Casimir inequalities for the spin-(½, ½, 1, 1) Heisenberg ladder with alternating rungs

Each cell n ∈ ℤ has spins aₙ, bₙ, cₙ and dₙ of lengths ½, ½, 1 and 1 (ħ = 1), and

H = Σₙ [4 (aₙ·cₙ + bₙ·dₙ + cₙ·aₙ₊₁ + dₙ·bₙ₊₁) + 2 aₙ·bₙ − 3 cₙ·dₙ].

Bound the ground-state energy per cell, e, in exact rationals by adding angular momenta.

Bounds and percentage ranges are rounded outwards (lower ends down, upper ends up), but a fraction's decimal after ≈ is rounded to the nearest. The gap and percentages come from the printed bounds.

Averaged over n, let x = ⟨aₙ·cₙ + bₙ·dₙ + cₙ·aₙ₊₁ + dₙ·bₙ₊₁⟩/4, y = ⟨aₙ·bₙ⟩ and z = ⟨cₙ·dₙ⟩, so that e = 16x + 2y − 3z. A block here is two groups of spins, with one coupling inside each and one between them. The pairs in a group of total length A add up to [A(A + 1) − Σs(s + 1)]/2, and groups of lengths A ≥ B have a scalar product in [−B(A + 1), AB]. A block's lowest level, averaged over its images under the lattice's symmetries, is a linear inequality on the means, and a linear program combines these.

Single bonds give x ≥ −1, y ≥ −3/4 and z ≤ 1, so e ≥ −16 − 3/2 − 3 = −41/2 = −20.5.

Blocks of three spins:
- a₂·(c₁ + c₂) ≥ −½×(2 + 1), so x ≥ −3/4 (the last optimum had −1).
- a₁·(b₁ + c₁) ≥ −½×(3/2 + 1), so x + y ≥ −5/4 (was −7/4).
Then e = 14x + 2(x + y) − 3z ≥ −21/2 − 5/2 − 3 = −16. An optimal point is x = −3/4, y = −1/2, z = 1.

Blocks of four spins:
- a₂·(c₁ + b₂ + c₂) ≥ −½×(5/2 + 1), so 2x + y ≥ −7/4 (was −2).
Then e = 12x + 2(2x + y) − 3z ≥ −9 − 7/2 − 3 = −31/2 = −15.5. An optimal point is x = −3/4, y = −1/4, z = 1. Such blocks of five or six gain nothing in x, y and z alone.

Bring in the uncoupled p = ⟨aₙ·dₙ + bₙ·cₙ + cₙ·bₙ₊₁ + dₙ·aₙ₊₁⟩/4, which must cancel in the end:
- With a₂ + b₂ of length 0 or 1, (a₂ + b₂)·(c₁ + d₁ + c₂ + d₂) + 5 a₂·b₂ is at least 0 − 15/4 = −15/4 or −5 + 5/4 = −15/4, so 4x + 5y + 4p ≥ −15/4.
- With b₁ + d₁ of length ½ or 3/2, −3 c₁·(b₁ + d₁) + 2 b₁·d₁ is at least −3/2 − 2 = −7/2 or −9/2 + 1 = −7/2, so 2x − 3z − 3p ≥ −7/2.
Then e = (40/3)x + (2/5)(4x + 5y + 4p) + (8/15)(2x − 3z − 3p) − (7/5)z ≥ −10 − 3/2 − 28/15 − 7/5 = −443/30 ≈ −14.7667. An optimal point is x = −3/4, y = 7/60, z = 1, p = −1/3.

Bring in the uncoupled q = ⟨cₙ·dₙ₊₁ + dₙ·cₙ₊₁⟩/2 and r = ⟨cₙ·cₙ₊₁ + dₙ·dₙ₊₁⟩/2, which must cancel in the end:
- With c₁ + a₂ + c₂ and d₁ + b₂ + d₂ of lengths (½, ½), (½, 3/2), (½, 5/2), (3/2, ½), (3/2, 3/2), (3/2, 5/2), (5/2, ½), (5/2, 3/2) or (5/2, 5/2), −2 (c₁ + a₂ + c₂)·(d₁ + b₂ + d₂) + c₁·a₂ + c₁·c₂ + a₂·c₂ + 2 (d₁·b₂ + d₁·d₂ + b₂·d₂) is at least −13/2, −9/2, −1/2, −6, −6, −4, −9/2, −13/2 or −13/2, so 6x − 2y − 4z − 8p − 4q + 3r ≥ −13/2.
- With c₁ + a₂ + c₂ of length ½, 3/2 or 5/2, −3 d₁·(c₁ + a₂ + c₂) + 2 (c₁·a₂ + c₁·c₂ + a₂·c₂) is at least −3/2 − 4 = −11/2, −9/2 − 1 = −11/2 or −15/2 + 4 = −7/2, so 4x − 3z − 3p − 3q + 2r ≥ −11/2.
- With c₁ + c₂ of length 0, 1 or 2, 4 a₂·(c₁ + c₂) + c₁·c₂ is at least 0 − 2 = −2, −4 − 1 = −5 or −6 + 1 = −5, so 8x + r ≥ −5.
- With c₁ + d₂ and d₁ + c₂ of lengths (0, 0), (0, 1), (0, 2), (1, 0), (1, 1), (1, 2), (2, 0), (2, 1) or (2, 2), −3 (c₁ + d₂)·(d₁ + c₂) + c₁·d₂ + 3 d₁·c₂ is at least −8, −5, 1, −7, −7, −4, −5, −8 or −8, so −3z + 2q − 3r ≥ −4.
Then e = (73/15)x + (1/6)(6x − 2y − 4z − 8p − 4q + 3r) + (7/15)(4x + 5y + 4p) + (8/45)(4x − 3z − 3p − 3q + 2r) + (17/18)(8x + r) + (3/5)(−3z + 2q − 3r) ≥ −73/20 − 13/12 − 7/4 − 44/45 − 85/18 − 12/5 = −175/12 ≈ −14.5833. An optimal point is x = −3/4, y = 1/12, z = 11/12, p = −7/24, q = 7/8, r = 1.

All two-group blocks of up to six among seven consecutive spins (ordered a₁, b₁, c₁, d₁, a₂, …), with 10 unknowns, give e ≥ −1633/112 ≈ −14.5804 from 9 inequalities, a separate certificate that is not printed. The uncoupled p, q and r were picked with hindsight, by trying subsets of the means in this program's certificate.

From above, take products of blocks in which two groups at full length are coupled to their least total spin. The projection theorem gives the moments, and a bond between blocks has their product. Periods of 1 and 2 cells were searched.
- Single spins, repeated every cell: point a₁, b₁ up and c₁, d₁ down. Then x = −1/2, y = 1/4 and z = 1, so e ≤ −21/2 = −10.5.
- Pairs: nothing lower was found.
- Up to five spins, repeated every two cells: couple c₁ + c₂ (spin 2) with a₂ to total spin 3/2, pointing down, so that, for example, ⟨c₁·a₂⟩ = −3/4, ⟨cᶻ₁⟩ = −9/10 and ⟨aᶻ₂⟩ = 3/10; likewise d₂ + d₃ with b₃, pointing down; point a₁, b₂ up. Then x = (−4×9/20 − 4×3/4)/8 = −3/5, y = 3/20 and z = 81/100, so e ≤ −1173/100 = −11.73.

Numerically, locally translation-invariant density matrices on 9 spins certify e ≥ −13.816 (2 s for the best cluster tried), and a matrix-product state of bond dimension 32 certifies e ≤ −13.605 (0.6 s). The gap between the rational bounds −1633/112 (from all two-group blocks) and −1173/100 is 2.85, about 21% of |e| ≈ 13.605. By the numerical bounds, the rational lower bound's own error is 26 to 35% of that gap.

The matrix-product state has x = −0.7168, y = 0.1633, z = 0.8211, p = −0.3759, q = 0.7827 and r = 0.8826 (uncertified). Its excess over −175/12 is the sum of each inequality's slack times its multiplier:

inequality | slack | multiplier | product
x ≥ −3/4 | 0.0332 | 73/15 | 0.1616
6x − 2y − 4z − 8p − 4q + 3r ≥ −13/2 | 1.1124 | 1/6 | 0.1854
4x + 5y + 4p ≥ −15/4 | 0.1957 | 7/15 | 0.0913
4x − 3z − 3p − 3q + 2r ≥ −11/2 | 0.7143 | 8/45 | 0.1270
8x + r ≥ −5 | 0.1482 | 17/18 | 0.1400
−3z + 2q − 3r ≥ −4 | 0.4543 | 3/5 | 0.2726

These products, from the rounded means, add up to 0.9779.